A one-dimensional cluster A₃BC with contact forces

The real line holds three bosons A of mass 2, one particle B of mass 2 and one particle C of mass 9. H = Σpᵢ²/2mᵢ + Σgᵢⱼδ(xᵢ − xⱼ) over ten pairs (ħ = 1), where g(AA) = 1, g(AB) = −2, g(AC) = −2 and g(BC) = −1. Is A₃BC stable, and where is the bottom E of its spectrum?

Decimal bounds, including those on the margin of stability, are rounded outwards (lower ones down, upper ones up). Percentages come from the printed bounds.

A pair of reduced mass μ has the cusp exp(−κ|x|), with κ = −μg: κ(AA) = −1 × 1 = −1, κ(AB) = 2 × 1 = 2, κ(AC) = 2 × 18/11 = 36/11 and κ(BC) = 1 × 18/11 = 18/11. So AB is bound at −½ × 2 × 2 = −2, AC is bound at −½ × 36/11 × 2 = −36/11 and BC is bound at −½ × 18/11 × 1 = −9/11.

Hall–Post: the internal kinetic energy is the sum of the pairs' relative ones with weights (mᵢ + mⱼ)/17, and each weight divides that pair's energy. Dropping the AA repulsion leaves E ≥ −3 × 2/(4/17) − 3 × (36/11)/(11/17) − (9/11)/(11/17) = −10149/242 ≥ −41.9381.

Barta: E is at least the least Hψ/ψ of any positive ψ. The product ψ of the ten cusps cancels every δ, and decays in each gap at the rate a = Σκ of the pairs spanning it. With vᵢ = −∂ᵢ ln ψ/mᵢ, the ten orderings up to reflection have
ordering | a | v | Hψ/ψ = −Σ½mv² | probability, rounded to sum to 1
AAABC | 36/11, 94/11, 174/11, 126/11 | −18/11, −29/11, −40/11, 24/11, 14/11 | −4223/121 | 0.0263
AAACB | 36/11, 94/11, 174/11, 84/11 | −18/11, −29/11, −40/11, 10/11, 42/11 | −4979/121 | 0.0395
AABAC | 36/11, 94/11, 90/11, 126/11 | −18/11, −29/11, 2/11, −18/11, 14/11 | −2375/121 | 0.0508
AABCA | 36/11, 94/11, 90/11, 36/11 | −18/11, −29/11, 2/11, 6/11, 18/11 | −1655/121 | 0.1780
AACAB | 36/11, 94/11, 76/11, 84/11 | −18/11, −29/11, 2/11, −4/11, 42/11 | −2963/121 | 0.0903
AACBA | 36/11, 94/11, 76/11, 36/11 | −18/11, −29/11, 2/11, 20/11, 18/11 | −1907/121 | 0.2108
ABAAC | 36/11, 76/11, 90/11, 126/11 | −18/11, −20/11, −7/11, −18/11, 14/11 | −1979/121 | 0.0629
ABACA | 36/11, 76/11, 90/11, 36/11 | −18/11, −20/11, −7/11, 6/11, 18/11 | −1259/121 | 0.2201
ACAAB | 36/11, 90/11, 76/11, 84/11 | −18/11, −6/11, 7/11, −4/11, 42/11 | −2315/121 | 0.0943
BAAAC | 84/11, 76/11, 90/11, 126/11 | −42/11, 4/11, −7/11, −18/11, 14/11 | −3035/121 | 0.0270
The least value, in AAACB, proves E ≥ −4979/121 ≥ −41.1488. The probabilities go as 1/Πa, and averaging with their unrounded values gives E ≤ −17.3076.

The v need not be a gradient. Squaring ∂ᵢ + mᵢvᵢ proves E ≥ −max Σ½mv² whenever the separation speeds of two neighbours, before and after their exchange, add up to at least −2g: −2 for AA, 4 for AB, 4 for AC and 2 for BC. The optimum rounds to this, with v reversed and negated in mirror images.
ordering | v | Σ½mv²
AAABC | −0.9, −1.9, −2.9, 0.98, 1.05 | 18.75165
AAACB | −0.72, −1.72, −2.72, 0.59, 2.52 | 18.79205
AABAC | −1.69, −2.69, −0.8, −0.68, 1.3 | 18.7996
AABCA | −1.81, −2.81, −0.21, 0.51, 2.53 | 18.78765
AACAB | −1.35, −2.35, −0.06, 0.63, 3.33 | 18.847
AACBA | −1.67, −2.67, 0.07, 1.35, 2.65 | 18.78485
ABAAC | −2.43, −2.15, −0.04, −1.04, 1.26 | 18.7548
ABACA | −2.65, −2.01, −0.61, 0.65, 2.35 | 18.85845
ACAAB | −1.97, −0.6, 1.11, 0.11, 3.47 | 18.786
BAAAC | −3.26, 0.46, −0.54, −1.54, 1.09 | 18.84885
In AACBA, for instance, AA has 2 × (−1) = −2, AC has 2.74 + 1.26 = 4 with ACABA, CB has 1.28 + 0.72 = 2 with AABCA and BA has 1.3 + 2.7 = 4 with AACAB. Hence E ≥ −18.85845.

For an upper bound, let the rate in a gap depend freely on the two groups that it separates: a = 4 for A–A₂BC, 6.8 for B–A₃C, 11.3 for C–A₃B, 8.8 for A₂–ABC, 7.6 for AB–A₂C, 9.1 for AC–A₂B and 14.1 for BC–A₃.
ordering | probability, rounded to sum to 1 | v | Σ½mv² | contacts Σga
AAABC | 0.0360 | −2, −2.4, −2.65, 1.4, 113/90 | 25.84 | 4 + 8.8 − 28.2 − 11.3 = −26.7
AAACB | 0.0598 | −2, −2.4, −2.65, 73/90, 3.4 | 31.30 | 4 + 8.8 − 28.2 − 6.8 = −22.2
AABAC | 0.0557 | −2, −2.4, −0.15, −1.1, 113/90 | 18.09 | 4 − 17.6 − 18.2 − 22.6 = −54.4
AABCA | 0.1574 | −2, −2.4, −0.15, 17/30, 2 | 15.23 | 4 − 17.6 − 9.1 − 8 = −30.7
AACAB | 0.1109 | −2, −2.4, 2/15, 0.4, 3.4 | 21.56 | 4 − 17.6 − 15.2 − 13.6 = −42.4
AACBA | 0.1884 | −2, −2.4, 2/15, 1.8, 2 | 17.08 | 4 − 17.6 − 7.6 − 8 = −29.2
ABAAC | 0.0645 | −2, −1.8, −0.75, −1.1, 113/90 | 16.11 | −8 − 15.2 + 9.1 − 22.6 = −36.7
ABACA | 0.1822 | −2, −1.8, −0.75, 17/30, 2 | 13.25 | −8 − 15.2 − 18.2 − 8 = −49.4
ACAAB | 0.1072 | −2, −17/30, 0.75, 0.4, 3.4 | 17.73 | −8 − 18.2 + 7.6 − 13.6 = −32.2
BAAAC | 0.0379 | −3.4, −0.4, −0.75, −1.1, 113/90 | 20.59 | −13.6 + 7.6 + 9.1 − 22.6 = −19.5
The unrounded entries give E ≤ −17.9666, and sums of 3, 8 and 24 such functions, with identical particles told apart and then symmetrized, give −18.1572, −18.2083 and −18.2534 (4.3 s).

Against E ≤ −18.2534, relative gaps are 130% for Hall–Post, 125% for Barta and 3.0% for the unrounded v, whose bound is −18.8047 (30 ms). Dropping the AA repulsion lowers that to −24.681. Uncertified, the optimum's multipliers (and the trial state) give probability 0.168 (0.178) to AACBA, 0.138 (0.169) to ABACA and 0.139 (0.148) to AABCA, the trial state's three likeliest orderings, while ⟨δ⟩ is 1.49 (1.70) for AA, 2.89 (2.80) for AB, 3.51 (3.52) for AC and 3.71 (3.69) for BC.

The same bound on the fragments gives thresholds of at least −14.0675 for A + A₂BC, at least −8.0079 for A₂ + ABC, at least −7.3295 for AB + A₂C, at least −6.8765 for AC + A₂B, at least −6.6143 for B + A₃C, at least −4.8441 for C + A₃B and −9/11 for BC + A₃. So A₃BC is stable, by at least 4.1859, or about 23% of |E|.